Weighted clusters for a compass-type model on an eight-coordinated hexagonal net, K = (1, 0.5)

Spins 1/2 with Pauli matrices σ = (X, Y, Z) sit on an infinite eight-coordinated hexagonal net. Its 3D cell has three sites (A1 to A3), and A2(2,1,0) is A2 shifted by (2,1,0) cells. Each cell's twelve bonds form two symmetry classes:
class 1, K₁ = 1: x-bonds A1–A2, A1–A2(2,1,0), A1–A3(0,0,1), A1–A3(1,−1,1), A2–A3, A2–A3(−1,−2,0) (making separate nets)
class 2, K₂ = 0.5: y-bonds A1–A1(0,1,0), A1–A1(1,1,0), A2–A2(1,0,0), A2–A2(0,1,0), A3–A3(1,0,0), A3–A3(1,1,0) (making sheets)
H = Σ K σᵞᵢσᵞⱼ counts each bond once. Here γ is the bond's own axis. Bound the ground-state energy per site, e.

Bounds are rounded outwards (lower ones down, upper ones up). Gaps and percentages come from the printed numbers.

Let k₁, k₂ be the means of ⟨σᵞσᵞ⟩ over each class. Then e = 2k₁ + k₂. A site's half of its bonds splits by axis into anticommuting sums, with norms (2, 1) at A1. Their squares add, so e ≥ −√(2² + 1²) ≥ −2.2361.

Any state bounds e from above. These repeat a unit along the given cell vectors, perhaps with commuting or disjoint gates on top, so that interval arithmetic can evaluate them on the infinite lattice.
optimized unit | repeated by | e ≤
six unentangled spins | (1,0,0) (0,1,0) (0,0,2) | −2 + 10⁻⁶
six spins with 24 commuting gates exp(−iθSᶻSᶻ), one a bond, in local axes | (1,0,0) (0,1,0) (0,0,2) | −2.0310
one 6-site cluster | (1,0,0) (0,1,0) (0,0,2) | −2 + 10⁻⁶
one 12-site cluster joined by three 4-site gates | (1,2,0) (1,0,0) (0,0,2) | −2.0060

For Anderson's cluster bound, spread one cell's total couplings, 6 for k₁ and 3 for k₂, over the matching terms in a cluster, to make an operator W. Averaged over its symmetry copies, ⟨W⟩ = 3e in the ground state, so e ≥ λ/3 for its lowest eigenvalue λ. The weights can be tuned, and other terms added with weights that cancel over equivalent places, since neither changes that average. These are five of 38 clusters tried with tuned weights, each the best trade-off of bound and simplicity in its size range, except IV, picked as a weaker contrast:
I, a class-2 square with two of its 24 neighbours: A1, A1(0,1,0), A1(−1,0,0), A1(−1,−1,0), A2, A2(1,0,0)
II, a class-1 bond with six of its 14 neighbours: A1, A2, A2(1,0,0), A1(−1,−1,0), A1(0,−1,0), A2(0,−1,0), A1(−2,−1,0), A2(2,1,0)
III, a class-2 bond with eight of its 14 neighbours and one further site: A1, A1(0,1,0), A1(−1,0,0), A1(1,1,0), A2(1,1,0), A1(−1,−1,0), A1(1,2,0), A2(0,1,0), A2(2,1,0), A2, A2(2,2,0)
IV, A1 with four of its eight neighbours and six further sites: A1, A1(0,1,0), A1(0,−1,0), A1(1,1,0), A1(−1,−1,0), A1(1,0,0), A1(−1,0,0), A2(1,0,0), A2(1,1,0), A3(1,0,1), A3(0,−1,1)
V, a class-2 bond with eight of its 14 neighbours and three further sites: A1, A1(0,1,0), A1(−1,0,0), A1(1,1,0), A2(1,1,0), A1(−1,−1,0), A1(1,2,0), A2(0,1,0), A2(2,1,0), A2, A2(2,2,0), A2(1,0,0), A2(1,2,0)

The table has certified lower bounds on e, with the number of free weights in brackets. The gap is from a row's best bound to the best trial state's energy, relative to that energy's magnitude, 2.0310.
cluster | sites | bonds by class | equal weights | tuned weights | added pair terms | added four-site terms | gap | seconds
I | 6 | 2+5 | −2.2966 | −2.1358 (5) | −2.1358 (24) | −2.1358 (48) | 5.2% | 0.3
II | 8 | 5+4 | −2.1164 | −2.0962 (4) | −2.0851 (21) | not run | 2.7% | 0.5
III | 11 | 6+11 | −2.0842 | −2.0649 (7) | −2.0595 (51) | not run | 1.4% | 8
IV | 11 | 8+10 | −2.1223 | −2.0875 (3) | −2.0868 (18) | not run | 2.7% | 1
V | 13 | 8+15 | −2.0572 | −2.0494 (10) | not run | not run | 0.91% | 18
On V, tuned weights close 30% of the gap from −2.0572.

Number the sites of V from 1 to 13. Each row's terms share its weight evenly.
for | terms | equal weight | mean in a ground state of that W | tuned weight
k₁ | 1–9, 2–8 | 1.5 | −0.968 | 1.2
k₁ | 1–10, 2–11 | 1.5 | −0.964 | 0.3
k₁ | 3–5, 4–5 | 1.5 | −0.964 | 4
k₁ | 6–12, 7–13 | 1.5 | −0.969 | 0.5
k₂ | 1–2 | 0.2 | −0.097 | 0.1
k₂ | 1–4, 2–3 | 0.4 | −0.105 | 0.5
k₂ | 1–6, 2–7 | 0.4 | −0.103 | 0.2
k₂ | 3–6, 4–7 | 0.4 | −0.151 | 0.4
k₂ | 5–8, 5–9 | 0.4 | −0.106 | 0.9
k₂ | 5–12, 5–13 | 0.4 | −0.106 | 0.7
k₂ | 8–10, 9–11 | 0.4 | −0.164 | 0.1
k₂ | 10–12, 11–13 | 0.4 | −0.151 | 0.1
Equal weights let k₂ be −0.164 on 8–10 but −0.097 on the equivalent 1–2. Tuning gives these two terms the weights 0.050 and 0.10, and both means become −0.112 in a mixture of the tuned W's lowest states. With these rounded weights, interval Cholesky factorization proves W ≥ −6.1502, so e ≥ −2.0501. The table's −2.0494 comes from a separate certificate, with the weights tuned to seven decimals.

The best lower bound is the table's entry for V with tuned weights, whose certificate isn't printed. So −2.0494 ≤ e ≤ −2.0310, which is 0.0310 to 0.0494 below the unentangled state's −2.
uncertified mean | optimum of cluster V | best trial state | difference × coefficient in e
k₁ | −0.9683 | −0.9847 | −0.0328
k₂ | −0.1128 | −0.0618 | 0.0510
The last column adds up to 0.0182, which differs from cluster V's gap of 0.0184 owing to rounding.

Retuning cluster III, without added terms, at other values of K₂ gives these bounds, beside its uncertified means:
K₂ | e ≥ | k₁ | k₂
−0.1 | −2.0021 | −1.00 | 0.02
0.1 | −2.0021 | −1.00 | −0.02
0.3 | −2.0209 | −0.99 | −0.07
0.7 | −2.1467 | −0.88 | −0.27
0.9 | −2.2944 | −0.71 | −0.49
1.3 | −2.8579 | −0.32 | −0.85
Used as a trial state at another K₂, the original ground state has energy e + (2k₂)(K₂ − 0.5), which can't be below that row's bound. Since e ≤ −2.0310, K₂ = 0.7 gives k₂ ≥ (−2.1467 + 2.0310)/0.4 ≥ −0.290 and K₂ = 0.1 gives k₂ ≤ (−2.0021 + 2.0310)/(−0.8) ≤ −0.036.